Moment bounds for a linear bridge between two t₂g¹ ions

The cluster has eight orbitals and six electrons, with model parameters in eV:
- ions A and B: orbitals xz, yz and xy at ε = 1.4; U = 5, J = 0.8
- ligand L: orbitals x and y at ε = −6; U = 3, J = 0.6
Each atom has Σ εᵢnᵢ + U Σ nᵢ↑nᵢ↓, plus Kanamori's (U − 5J/2)nᵢnⱼ − 2J Sᵢ·Sⱼ + J(c†ᵢ↑c†ᵢ↓cⱼ↓cⱼ↑ + h.c.) for each pair of its orbitals. The hopping −t Σσ (c†ᵢσ cⱼσ + h.c.) has t = 0.5 for A(xz)–L(x), A(yz)–L(y), B(xz)–L(x) and B(yz)–L(y).

E(S) is this finite model's lowest energy with total spin S, measured from −9.2 eV, the rounded minimum without hopping. Do high-degree operators on single atoms or bilinears between atoms give the better lower bound?

Bounds are rounded outwards (lower ones down, upper ones up). Gaps and percentages come from the printed numbers, and those marked ≤ are rounded up.

Writing n(s) for n electrons with spin s, the interacting atoms have these lowest energies at and near their fillings:
- A and B: 0(0) at 0; 1(1/2) at 1.4; 2(0) at 7; 2(1) at 5.4
- L: 2(0) at −9.6; 2(1) at −10.8; 3(1/2) at −12; 4(0) at −12

Without hopping, a lowest state has 1(1/2) on A, 4(0) on L and 1(1/2) on B, at 1.4 − 12 + 1.4. With it, numerical eigenvectors give E(0) ≤ −0.44324, E(1) ≤ −0.44313, E(2) ≤ 3.7882 and E(3) ≤ 9.1555. For certified lower bounds we minimize ⟨H⟩ over symmetric moments that make ⟨X†Y⟩ positive semidefinite for X and Y in one list for the whole cluster, in a state annihilated by Σnᵢ − 6, by the total Sᶻ − S and S⁺, and by operators that lead to an impossible sector. The list always has 1, c, c† and the bilinears within each atom.

One route adds the bilinears between atoms, which gives the D, Q and G conditions. The other makes each interacting atom's density matrix positive, and adds the spin-½ parts of its cubic operators c†cc and quintic ones c†c†ccc, with adjoints, in which just one orbital, a hopping one, appears an odd number of times. For example, with A's orbitals numbered in order, the commutator of c₁↑ with that atom's energy is 1.4c₁↑ + 5n₁↓c₁↑ + 2.6n₂↑c₁↑ + 3.4n₂↓c₁↑ − 0.8S⁻₂c₁↓ + 0.8c†₁↓c₂↓c₂↑ + 2.6n₃↑c₁↑ + 3.4n₃↓c₁↑ − 0.8S⁻₃c₁↓ + 0.8c†₁↓c₃↓c₃↑. Spin dressing adds Sᶻc↑ + S⁻c↓, with an ion's spin and another atom's hopping electron.

constraints | moments for each S | seconds | E(0) ≥ | E(1) ≥ | gap/|E(0)|
atomic density matrices | 71, 135 | 0.2 | −0.4853 | −0.4853 | 9.5%
those + cubic | 145, 283 | 0.5 | −0.4595 | −0.4462 | 3.7%
those + cubic + quintic | 690, 1373 | 11 | −0.4470 | −0.44371 | 0.85%
DQG | 95, 208 | 0.6 | −0.4466 | −0.4444 | 0.76%
DQG + atomic density matrices | 116, 249 | 0.7 | −0.4463 | −0.4444 | 0.69%
both routes | 717, 1451 | 10 | −0.4446 | −0.44337 | 0.31%
both + spin dressing | 809, 1659 | 15 | −0.44405 | −0.44334 | 0.18%

For the singlet, which hopping takes down to −0.443 eV, the two routes do about equally well. These are some uncertified optimal moments for S = 0, each rounded on its own, where a hop is Σσ (c†c + h.c.).

mean of | first row | with cubic | DQG | last row | trial state, symmetrized
electrons in A(xz) | 0.346 | 0.096 | 0.025 | 0.025 | 0.024
electrons in A(xy) | 0.366 | 0.860 | 0.999 | 0.997 | 1.000
electrons in L(x) | 1.943 | 1.948 | 1.951 | 1.952 | 1.953
spin squared on A | 0.821 | 0.805 | 0.797 | 0.795 | 0.795
hop A(xz)–L(x) | 0.471 | 0.446 | 0.429 | 0.426 | 0.424
spin product of A and B | −0.779 | −0.767 | −0.761 | −0.760 | −0.760

Scaling every hopping changes the comparison as follows.

S | factor | E(S) ≤ | with cubic | gap | DQG | gap
0 | 0.25 | −0.028926 | −0.02925 | 1.1% | −0.028951 | ≤0.09%
0 | 0.5 | −0.11463 | −0.1170 | 2.1% | −0.11496 | 0.29%
0 | 2 | −1.5972 | −1.6778 | 5.0% | −1.6165 | 1.2%
0 | 4 | −5.0672 | −5.302 | 4.6% | −5.1232 | 1.1%
1 | 0.25 | −0.028925 | −0.028943 | ≤0.07% | −0.028935 | ≤0.04%
1 | 0.5 | −0.11463 | −0.11487 | 0.21% | −0.11474 | 0.096%
1 | 2 | −1.5962 | −1.6192 | 1.4% | −1.6049 | 0.55%
1 | 4 | −5.0626 | −5.1337 | 1.4% | −5.0876 | 0.49%